7 repelling beads joined by 10 springs

Classical beads a to g move in three dimensions. Each of the springs ab, bc, bd, be, bg, cd, ce, cf, de, df has the energy r²/2, and each of the 21 pairs of beads adds 1/r², r being their distance. Springs can cross. Enclose the lowest energy E₀.

Bounds are rounded outwards (lower ones down, upper ones up), the best c down, and energies in other dimensions up. Unless stated otherwise, gaps come from the printed bounds.

For any w > 0, 1/r² ≥ m(w) − wr²/2 with m = √(2w), and equality at w = 2/r⁴. Giving each pair a weight w leaves Σ m(w) plus a quadratic form in the positions, with the matrix Ω = L − L(w), where L is the springs' graph Laplacian and L(w) that of the weights. So Ω ⪰ 0 proves E₀ ≥ Σ m(w).

Equal weights. The degrees are 1, 5, 4, 4, 3, 2, 1, and det(λ − L) = λ(λ − 1)(λ − 5)(λ⁴ − 14λ³ + 65λ² − 112λ + 56). Its lowest nonzero root, 0.8395, must cover the eigenvalue 7w of L(w), so w = 0.1199 (rounded down) and E₀ ≥ 10.28.

Paths. There are 10, 9, 2 pairs at graph distances D = 1, 2, 3. Try w = c/D⁴. By Cauchy–Schwarz a pair's r² is at most D times the sum of r² along a shortest path, so it loads each spring there by c/D³, shared equally among such paths. The loads, divided by c, are
ab bg: 1 + 4/8 + 1/27 = 1.537
bc bd: 1 + (5/2)/8 + 1/27 = 1.3495
be: 1 + 2/8 = 1.25
cf df: 1 + 1/8 + 1/27 = 1.162
ce de: 1 + (1/2)/8 = 1.0625
cd: 1
Loads up to 1 keep Ω ⪰ 0, so c ≈ 0.6506. The unrounded c gives m ≈ 1.1407, 0.2852, 0.1267 and E₀ ≥ 14.22. Testing Ω directly allows c = 0.7427, for 15.20.

Free weights. E is convex in the Gram matrix of the beads, so its minimum in 6 dimensions is easy to find, and its unrounded distances give the best w, here rounded down.
pairs | D | r | w | m | r in 3D
ab bg | 1 | 1.381 | 0.549 | 1.0479 | 1.38
bc bd | 1 | 1.327 | 0.644 | 1.1349 | 1.33
be | 1 | 1.251 | 0.816 | 1.2775 | 1.25
cd | 1 | 1.122 | 1.26 | 1.5875 | 1.11
ce de | 1 | 1.213 | 0.923 | 1.3587 | 1.21
cf df | 1 | 1.262 | 0.789 | 1.2562 | 1.26
ac ad cg dg | 2 | 2.426 | 0.0577 | 0.3397 | 2.22–2.66
ae eg | 2 | 2.317 | 0.0693 | 0.3723 | 2.33
ag | 2 | 2.002 | 0.124 | 0.4980 | 1.96
bf | 2 | 2.275 | 0.0746 | 0.3863 | 2.28
ef | 2 | 2.068 | 0.109 | 0.4669 | 2.07
af fg | 3 | 3.308 | 0.0167 | 0.1828 | 3.34
Ω has the diagonal 0.126, 1.723, 0.269, 0.269, 0.09, 0.205, 0.126, and exact elimination finds only the positive pivots 0.126, 0.104, 0.03, 0.01, 0.001, 0.0005. So E₀ ≥ 16.280. Weights of 14 digits (<0.01 s) give 16.288, and with the best of 150 descents in 3D,
16.288 ≤ E₀ ≤ 16.314.

Relative to the upper bound, the gap is 37% with equal weights, 13% with paths, 6.8% with the best c and 0.16% with free weights. The relaxed optimum spans 4 dimensions (numerically), with Σx² = 8.32, 2.00, 1.32, 0.629 along its principal axes. The trial has Σx² = 8.55, 2.53, 1.32. Of the gap, from unrounded values, 0.7% is the quadratic form Ω, and the tangents lose 99.3%, led by the rows of ac (95.3%) and ag (2.3%). The best energies found in 1D (21.255) and in 2D (16.744) obey the same bound.